Pairing of 22 active electrons in levels of a periodic 4×6 tight-binding lattice: quasi-spin bounds

The model keeps five levels at ε = 0, 1, 2, 3, 4 (in model units), with room for Ω = 1, 2, 2, 6, 2 time-reversed pairs. All 22 electrons are paired (seniority 0). With p_j pairs in level j, and S₊ = Σ S_j₊ creating a pair in any state,
H = 2 p₂ + 4 p₃ + 6 p₄ + 8 p₅ − G S₊S₋, G = 0.3.
Bound the lowest energy E in this sector.

Bounds are rounded outwards (lower ones down, upper ones up), and the terms that go into them to the safe side. Gaps come from the printed numbers, unless stated otherwise.

The levels are quasi-spins 1/2, 1, 1, 3, 1, with S_j₊S_j₋ = p_j(Ω_j − p_j + 1). The Fermi sea p = (1, 2, 2, 6, 0) gives E ≤ 48 − 0.3·(1·1 + 2·1 + 2·1 + 6·1) = 44.7. The total quasi-spin is ≤ 13/2, so its Casimir gives S₊S₋ ≤ 11·3 = 33 and E ≥ 48 − 0.3·33 = 38.1. The state φ that attains 33 fills each level to 11/13, and has energy (11/13)·64 − 9.9 ≤ 44.254.

Schur complement. The state φ draws 11 of 13 places without replacement, so its energy variance is (11·2/12)·[384/13 − (64/13)²] ≤ 9.72. Orthogonal to φ the quasi-spin is ≤ 11/2, so S₊S₋ ≤ 10·2 and H ≥ 48 − 0.3·20 = 42. With φ's energy rounded down, the lower root of (44.2538 − E)(42 − E) = 9.72 gives E ≥ 39.811.

Cauchy–Schwarz. Here the hole ordering S₊S₋ = S₋S₊ + 9 does better. With weights w = 0.031, 0.077, 0.104, 0.479, 0.309 of sum 1, S₋S₊ ≤ Σ S_j₋S_j₊/w_j, so H ≥ Σ f_j(p_j) − 2.7 with convex f_j:
f₁ = −(0.3/0.031)(p + 1)(1 − p), increments 9.677
f₂ = 2 p − (0.3/0.077)(p + 1)(2 − p), increments 2.000, 9.792
f₃ = 4 p − (0.3/0.104)(p + 1)(2 − p), increments 4.000, 9.769
f₄ = 6 p − (0.3/0.479)(p + 1)(6 − p), increments 3.495, 4.747, 6.000, 7.253, 8.505, 9.758
f₅ = 8 p − (0.3/0.309)(p + 1)(2 − p), increments 8.000, 9.942
The 11 smallest increments end at 9.769 (next: 9.792) and give p = (1, 1, 2, 6, 1), so E ≥ 0 − 5.7923 + 8 + 36 + 6.0582 − 2.7 ≥ 41.565.

Two-level pieces. Write H as a sum of four pieces, each with one step of the spectrum and a share of G, so that E is at least the sum of their minima. With q pairs above level k, a piece is tridiagonal in q, for two quasi-spins that Perron–Frobenius makes maximal.
k | piece | quasi-spins | q | lowest ≥
1 | 2 q − 0.003 S₊S₋ | 1/2, 6 | 10 to 11 | 19.9069
2 | 2 q − 0.024 S₊S₋ | 3/2, 5 | 8 to 10 | 15.3373
3 | 2 q − 0.09 S₊S₋ | 5/2, 4 | 6 to 8 | 9.6763
4 | 2 q − 0.183 S₊S₋ | 11/2, 1 | 0 to 2 | −3.2836
Piece 1 has diagonal (19.907, 21.934) and off-diagonal −0.003·(√22). Shifted by −19.9069, its pivots are 0.000100, 0.047 > 0.
Piece 2 has diagonal (15.352, 17.472, 19.688) and off-diagonal −0.024·(√54, √40). Shifted by −15.3373, its pivots are 0.0147, 0.0188, 3.1 > 0.
Piece 3 has diagonal (9.93, 12.02, 14.47) and off-diagonal −0.09·(√70, 8). Shifted by −9.6763, its pivots are 0.254, 0.109, 0.028 > 0.
Summing all four, E ≥ 41.636.

Barta. No off-diagonal element of H is positive, so E is at least the least local energy Hψ/ψ of any ψ > 0. With the amplitude Π x_j^p_j on each placement of the 11 pairs, Hψ/ψ = Σ 2ε_j p_j − G[11 + (Σ p_j/x_j)(Σ (Ω_j − p_j) x_j)]. For x = 1, 0.7958, 0.5931, 0.3905, 0.1878, the five lowest of the 14 fillings p and the highest are
(1, 0, 2, 6, 2): 60 − 0.3·(11 + 30.3867·1.5916) ≥ 42.190
(0, 1, 2, 6, 2): 62 − 0.3·(11 + 30.6433·1.7958) ≥ 42.191
(1, 2, 2, 4, 2): 52 − 0.3·(11 + 27.7783·0.781) ≥ 42.191
(1, 2, 0, 6, 2): 56 − 0.3·(11 + 29.5278·1.1862) ≥ 42.192
(1, 2, 2, 6, 0): 48 − 0.3·(11 + 22.2503·0.3756) ≥ 42.192
(0, 2, 2, 6, 1): 56 − 0.3·(11 + 26.5751·1.1878) ≥ 43.230
So E ≥ 42.190.

The projected BCS state (S₁₊ + 0.79 S₂₊ + 0.57 S₃₊ + 0.36 S₄₊ + 0.18 S₅₊)¹¹|0⟩/11! has a squared norm of about 1.20×10⁻⁶, the t¹¹ coefficient of (1 + t) (1 + 0.6241 t)² (1 + 0.3249 t)² (1 + 0.1296 t)⁶ (1 + 0.0324 t)². It has ⟨p⟩ ≈ 0.980, 1.94, 1.88, 5.13, 1.08 and, from unrounded values, Σ 2ε_j⟨p_j⟩ ≤ 50.77483 and ⟨S₊S₋⟩ ≥ 28.07756, so E ≤ 50.77483 − 0.3·28.07756 ≤ 42.3516. Barta's least and greatest local energies Hψ/ψ for a converged ψ > 0 (14 components, 10 ms) give 42.3476 ≤ E ≤ 42.3477, with ⟨p⟩ ≈ 0.980, 1.94, 1.88, 5.15, 1.06. That upper bound is a gain of 2.3523 on the sea, of which this projected state misses 0.17%.

The column G = 0.3 gives the gap from each lower bound above to 42.3477, as a share of that gain. The other two use their own gains, and retuned, unrounded bounds.
method | G = 0.075 | G = 0.3 | G = 1.2 | time
Casimir | 2525% | 181% | 27% | <1 ms
Schur | 3302% | 108% | 1.7% | <1 ms
Cauchy–Schwarz | 0.77% | 33% | 12% | 70 ms
two-level pieces | 65% | 30% | 1.9% | 0.2 s
Barta | 79% | 6.7% | 0.21% | 30 ms